Ising tetrahedron of four spins with a staggered mode

With Pauli matrices X, Y, Z, and no cut-off on the quanta, whose energy is the unit,
H = h + a†a + gV(a + a†), g = 0.5,
h = 0.25(X₁ + X₂ + X₃ + X₄) + 0.5(Z₁Z₂ + Z₁Z₃ + Z₁Z₄ + Z₂Z₃ + Z₂Z₄ + Z₃Z₄),
V = X₁ − X₂ − X₃ − X₄.
Enclose the lowest energy E.

Bounds are rounded outwards (lower ones down, upper ones up). Gaps come from the printed numbers.

h has the lowest level −1.514. With |A|² = A†A, dropping |a + gV|² leaves h − 0.25V² ≥ −4.771, where
V² = 4 − 2(X₁X₂ + X₁X₃ + X₁X₄ − X₂X₃ − X₂X₄ − X₃X₄).
The bound ignores the commutators
C = [h, V] = i(Y₁Z₂ − Z₁Y₂ + Y₁Z₃ − Z₁Y₃ + Y₁Z₄ − Z₁Y₄ − Y₂Z₃ − Z₂Y₃ − Y₂Z₄ − Z₂Y₄ − Y₃Z₄ − Z₃Y₄),
D = [V, C] = −4(Y₁Y₂ + Z₁Z₂ + Y₁Y₃ + Z₁Z₃ + Y₁Y₄ + Z₁Z₄ − Y₂Y₃ + Z₂Z₃ − Y₂Y₄ + Z₂Z₄ − Y₃Y₄ + Z₃Z₄),
C†C = 12 − 2(X₁X₂ + X₁X₃ + X₁X₄ − X₂X₃ − X₂X₄ − X₃X₄) − 4(Y₁Y₂ − Z₁Z₂ + Y₁Y₃ − Z₁Z₃ + Y₁Y₄ − Z₁Z₄ − Y₂Y₃ − Z₂Z₃ − Y₂Y₄ − Z₂Z₄ − Y₃Y₄ − Z₃Z₄) − 4(Y₁Y₂Z₃Z₄ + Y₁Z₂Y₃Z₄ + Y₁Z₂Z₃Y₄ − Z₁Y₂Y₃Z₄ − Z₁Y₂Z₃Y₄ − Z₁Z₂Y₃Y₄).

Eigenstates have ⟨[H, Va]⟩ = ⟨(C − V)a − gV²⟩ = 0. Adding cg times this and its adjoint turns the square into |a + g(1 − c)V − gcC|², and leaves h − g²[(1 + c²)V² − c(1 − c)D + c²C†C]. Its lowest level, a lower bound on E for any c, is at least −4.730 at c = 0.02, −4.714 at 0.03, −4.692 at 0.05, −4.696 at 0.1 and −4.787 at 0.15 (near the best of eleven values tried, 10 ms in all). For c = 0.05 the operator is
h − 0.250625V² + 0.011875D − 0.000625C†C = −1.01 + 0.25(X₁ + X₂ + X₃ + X₄) + 0.5025(X₁X₂ + X₁X₃ + X₁X₄ − X₂X₃ − X₂X₄ − X₃X₄) − 0.045(Y₁Y₂ + Y₁Y₃ + Y₁Y₄ − Y₂Y₃ − Y₂Y₄ − Y₃Y₄) + 0.45(Z₁Z₂ + Z₁Z₃ + Z₁Z₄ + Z₂Z₃ + Z₂Z₄ + Z₃Z₄) + 0.0025(Y₁Y₂Z₃Z₄ + Y₁Z₂Y₃Z₄ + Y₁Z₂Z₃Y₄ − Z₁Y₂Y₃Z₄ − Z₁Y₂Z₃Y₄ − Z₁Z₂Y₃Y₄).

The adiabatic bound works with the coordinate q = (a + a†)/2 instead. The zero-point energy of an oscillator of frequency κ gives a†a ≥ (1 − κ²)q² − (1 − κ)/2, and what is left can be minimized at each q. The lowest level of h + qV is concave in q, so it lies above its chords, and its slope is at most 4 in size. At q = −2.4, −2, …, 2.4 it is at least −10.224, −8.643, −7.069, −5.505, −3.963, −2.472, −1.515, −1.616, −3.021, −4.538, −6.09, −7.658, −9.235. With κ = 0.05 the worst piece is −0.773 + 3.935q + 0.9975q² − 0.475, at q ≈ −1.972, so E ≥ −5.129. A finer and wider grid gives −5.129 at κ = 0.05, and a coherent state at q = −2 gives E ≤ −4.642.

Ritz gives −2.415 with 1 quantum, −3.204 with 2, −4.067 with 4, −4.593 with 8 and −4.6486871 with 16. From below, E ≥ x if every 16×16 pivot Fₙ = h + n − x − (n + 1)g²VFₙ₊₁⁻¹V is positive, where a completed square shows Fₙ ≥ n/2 for large n. With that and Ritz at 34 quanta, E is in [−4.6486959, −4.6486958] (80 ms). Relative to the shift from h's level (≈ 3.13) the gaps are 3.9% (square), 1.4% (commutator) and 15% (adiabatic).

uncertified means | h | V² | D | C†C
lowest level at c = 0 | −0.95 | 15.28 | 9.60 | 15.72
at c = 0.05 | −0.87 | 15.55 | 7.20 | 18.62
Ritz state, with ⟨a†a⟩ ≈ 3.9 | −0.76 | 15.76 | 4.76 | 23.90

As g varies, with the lower bounds on the left:
g | square | commutator (c) | adiabatic (κ) | E | coherent state
0.125 | −1.577 | −1.569 (0.2) | −1.736 (0.8) | [−1.562, −1.561] | −1.554
0.25 | −2.017 | −1.932 (0.15) | −2.274 (0.25) | [−1.870, −1.869] | −1.842
0.375 | −3.129 | −3.028 (0.1) | −3.438 (0.1) | [−2.978, −2.977] | −2.965
0.5 | −4.771 | −4.692 (0.05) | −5.129 (0.05) | [−4.649, −4.648] | −4.642
0.75 | −9.646 | −9.595 (0.03) | −10.071 (0.05) | [−9.575, −9.574] | −9.573
1 | −16.588 | −16.555 (0.02) | −17.044 (0) | [−16.545, −16.544] | −16.543